Quantum Max Cut on a triangle-free graph with 10 vertices and 18 edges

On 10 qubits, hᵢⱼ = (1 − SWAPᵢⱼ)/2 projects on a singlet. Bound the top eigenvalue λ of Σ hᵢⱼ over the 18 edges 1–2, 1–6, 1–10, 2–3, 2–8, 3–4, 3–7, 3–9, 4–5, 4–10, 5–6, 5–8, 6–7, 6–9, 7–8, 7–10, 8–9, 9–10.

Bounds are rounded outwards (lower ones down, upper ones up). Percentages come from the printed bounds, and the share of λ that the matching achieves is rounded down.

Any state's score bounds λ from below. A maximum cut, {1,2,4,5,7,9} | {3,6,8,10}, misses 1–2, 4–5, and scores 16/2 as a product state. Singlets on the matching 1–10, 2–8, 3–9, 4–5, 6–7 leave 1/4 on the other edges, and score 5 + 13/4 = 8.25.

From above, a star of d edges has Σh ≤ (d+1)/2, so the positive parts of 2⟨h⟩ − 1 form a fractional matching. Its dual, yᵢ + yⱼ ≥ 1 with y = 1/2 on every vertex, gives λ ≤ (18 + 5)/2 = 11.5.

Squares of Hermitian operators are nonnegative, and expand by h² = h and {hᵢⱼ, hᵢₖ} = (hᵢⱼ + hᵢₖ − hⱼₖ)/2. Images are under the 16 symmetries generated by (1 5)(2 4)(8 10), (7 9), (1 2)(3 6)(4 5)(8 10) and (3 8)(4 5)(6 10).
  (2 − (h₁,₂ + h₁,₆ + h₁,₁₀))² = 4 − 2(h₁,₂ + h₁,₆ + h₁,₁₀) − 0.5(h₂,₆ + h₂,₁₀ + h₆,₁₀), weight 5, 4 images
  (5 − 2(h₁,₆ + h₅,₆ + h₆,₇ + h₆,₉))² = 25 − 10(h₁,₆ + h₅,₆ + h₆,₇ + h₆,₉) − 2(h₁,₅ + h₁,₇ + h₁,₉ + h₅,₇ + h₅,₉ + h₇,₉), weight 1, 4 images
  (5 − 2(h₃,₇ + h₆,₇ + h₇,₈ + h₇,₁₀))² = 25 − 10(h₃,₇ + h₆,₇ + h₇,₈ + h₇,₁₀) − 2(h₃,₆ + h₃,₈ + h₃,₁₀ + h₆,₈ + h₆,₁₀ + h₈,₁₀), weight 1, 2 images
The weighted sum is ≥ 0, with constant 4×5×4 + 4×25 + 2×25 = 230. Dropping non-edges, each coefficient of −h should reach 20:
  1–2, 4–5: 2×5×2 = 20
  8 edges like 1–6: 5×2 + 10 = 20
  8 edges like 3–7: 2×10 = 20
So λ ≤ 230/20 = 11.5.

Diagonalization certifies 10.09331 ≤ λ ≤ 10.09332. Measured from the lower end, the stars are 14% off and these squares 14%. At level k of a hierarchy, a semidefinite program finds the best sum of squares of degree-k polynomials in Paulis or swaps:
  Pauli level 1 (9 moments): λ ≤ 15.1813, 50% off
  swap level 1 (80 moments): λ ≤ 10.4365, 3.4% off
  Pauli level 2 (80 moments, 0.1 s): λ ≤ 10.2444, 1.5% off
  swap level 1 plus products of two edges (289 moments, 0.4 s): λ ≤ 10.09332, <0.001% off

Uncertified ⟨h⟩ at swap level 1 (in brackets, one of several top eigenstates, symmetrized), for one edge of each symmetry class: 0.57 (0.59) on 1–2, 0.57 (0.52) on 1–6, 0.59 (0.59) on 3–7.

Total spin 5 scores 0. For each lower total spin S, the top eigenvalue, and its bound from swap level 1 with ⟨hS²⟩ = S(S+1)⟨h⟩ imposed:
  S = 4, irrep [9,1], dimension 10 − 1 = 9: x/2 ≈ 3.618, where x² − 10x + 20 = 0; bound 3.619
  S = 3, irrep [8,2], dimension 45 − 10 = 35: 6.384; bound 6.523
  S = 2, irrep [7,3], dimension 120 − 45 = 75: 8.504; bound 8.711
  S = 1, irrep [6,4], dimension 210 − 120 = 90: 9.956; bound 10.095
  S = 0, irrep [5,5], dimension 252 − 210 = 42: 10.093; bound 10.330
Only S = 0 and 1 have bounds reaching λ.

By the printed squares alone, the matching achieves 8.25/11.5 ≥ 71.7% of λ.